A two-electron ZnSe quantum dot in a magnetic field

Two electrons move in a continuous plane with ħω₀ = 3 meV of parabolic confinement and a perpendicular field of 4 T. ZnSe is modelled by one band with m* = 0.16, dielectric constant 9 and |g*| = 1.1, taking 1 hartree = 27211.4 meV and μ_B = 0.057884 meV/T as exact. Is the ground state a singlet or a triplet?

Bounds on ε, on energies and on the fields at which levels change order are rounded outwards (lower ones down, upper ones up). Percentages come from the printed bounds.

In meV, ½ħω_c = 0.057884 × 4/0.16 = 1.44710, ħω = √(3² + 1.44710²) = 3.33078, and the effective hartree is 27211.4 × 0.16/9² = 53.7509. So the relative motion is p² + r²/4 + λ/r with λ = √(53.7509/3.33078) = 4.01717. If λ/r raises its lowest level of angular momentum m by ε, the energy is 3.33078(2 + m + ε) − 1.44710m, less 1.1 × 0.057884 × 4 = 0.25469 for the triplets of odd m. Only m ≥ 0 can win.

In the free state, Bazley gives ε ≥ min(λ/⟨r⟩, 2), and first order ε ≤ λ⟨r⟩/(2m + 1). The tangent 1/r ≥ 3/2a − r²/2a³ leaves an oscillator.
m | ⟨r⟩ | Bazley | a | tangent | first order
0 | √(π/2) | 2.000 | 2.2 | 2.7390 + 1(√0.2455 − 1), so 2.234 | 5.035
1 | (3/2)√(π/2) | 2.000 | 2.4 | 2.51073 + 2(√0.41881 − 1), so 1.805 | 2.518
2 | (15/8)√(π/2) | 1.709 | 2.8 | 2.1521 + 3(√0.6340 − 1), so 1.540 | 1.889

Now let f be that state times n powers of r. Rayleigh–Ritz gives upper bounds, and the inner projection λ/r ≥ λ|g⟩⟨g|r|g⟩⁻¹⟨g|, on the functions g = (free Hamiltonian − energy)f, gives lower ones.
m | at λ = 0 | simple bounds | n = 8
0 | 6.662 | [14.102, 23.433] | [16.17490, 16.17491]
1 | 8.291 | [14.952, 16.678] | [15.37598, 15.37599]
2 | 10.429 | [16.121, 16.721] | [16.20568, 16.20569]
The tangent at a = 3.1 puts m = 3 above 16.594 even with the Zeeman term, and rises by about 1.4 for each further m. So the ground state is the m = 1 triplet, with the m = 0 singlet 0.79891 to 0.79893 meV higher. Of the listed m, the simple bounds would leave m = 0, 1 and 2 open.

The first five m have these energies at other fields, where a higher m may lie lower.
B (T) | ħω | λ | m = 0 | m = 1 | m = 2 | m = 3 | m = 4
0 | √(9 + 0²) = 3.000 | 4.233 | [14.891, 14.892] | [15.676, 15.677] | [17.460, 17.461] | [19.705, 19.706] | [22.187, 22.188]
1 | √(9 + 0.36178²) = 3.0217 | 4.218 | [14.976, 14.977] | [15.343, 15.344] | [16.845, 16.846] | [18.683, 18.684] | [20.886, 20.887]
2 | √(9 + 0.7236²) = 3.086 | 4.173 | [15.227, 15.228] | [15.191, 15.192] | [16.441, 16.442] | [17.908, 17.909] | [19.871, 19.872]
6 | √(9 + 2.171²) = 3.703 | 3.810 | [17.592, 17.593] | [16.079, 16.080] | [16.585, 16.586] | [16.875, 16.876] | [18.204, 18.205]
8 | √(9 + 2.8942²) = 4.1685 | 3.591 | [19.330, 19.331] | [17.144, 17.145] | [17.400, 17.401] | [17.241, 17.242] | [18.397, 18.398]
12 | √(9 + 4.341²) = 5.277 | 3.192 | [23.345, 23.346] | [19.905, 19.906] | [19.813, 19.814] | [18.918, 18.919] | [19.901, 19.902]

These selected pairs of levels provably change order:
m | n | between (T) | width/upper end | time
0 and 1 | 2 | not resolved | – | –
0 and 1 | 3 | 1.885 and 1.933 | 2.5% | 0.30 s
0 and 1 | 4 | 1.91023 and 1.91024 | 0.00052% | 0.19 s
1 and 3 | 8 | 8.30675 and 8.30676 | 0.00012% | 0.27 s
1 and 2 | 8 | 10.74306 and 10.74307 | 9.3×10⁻⁵% | 0.27 s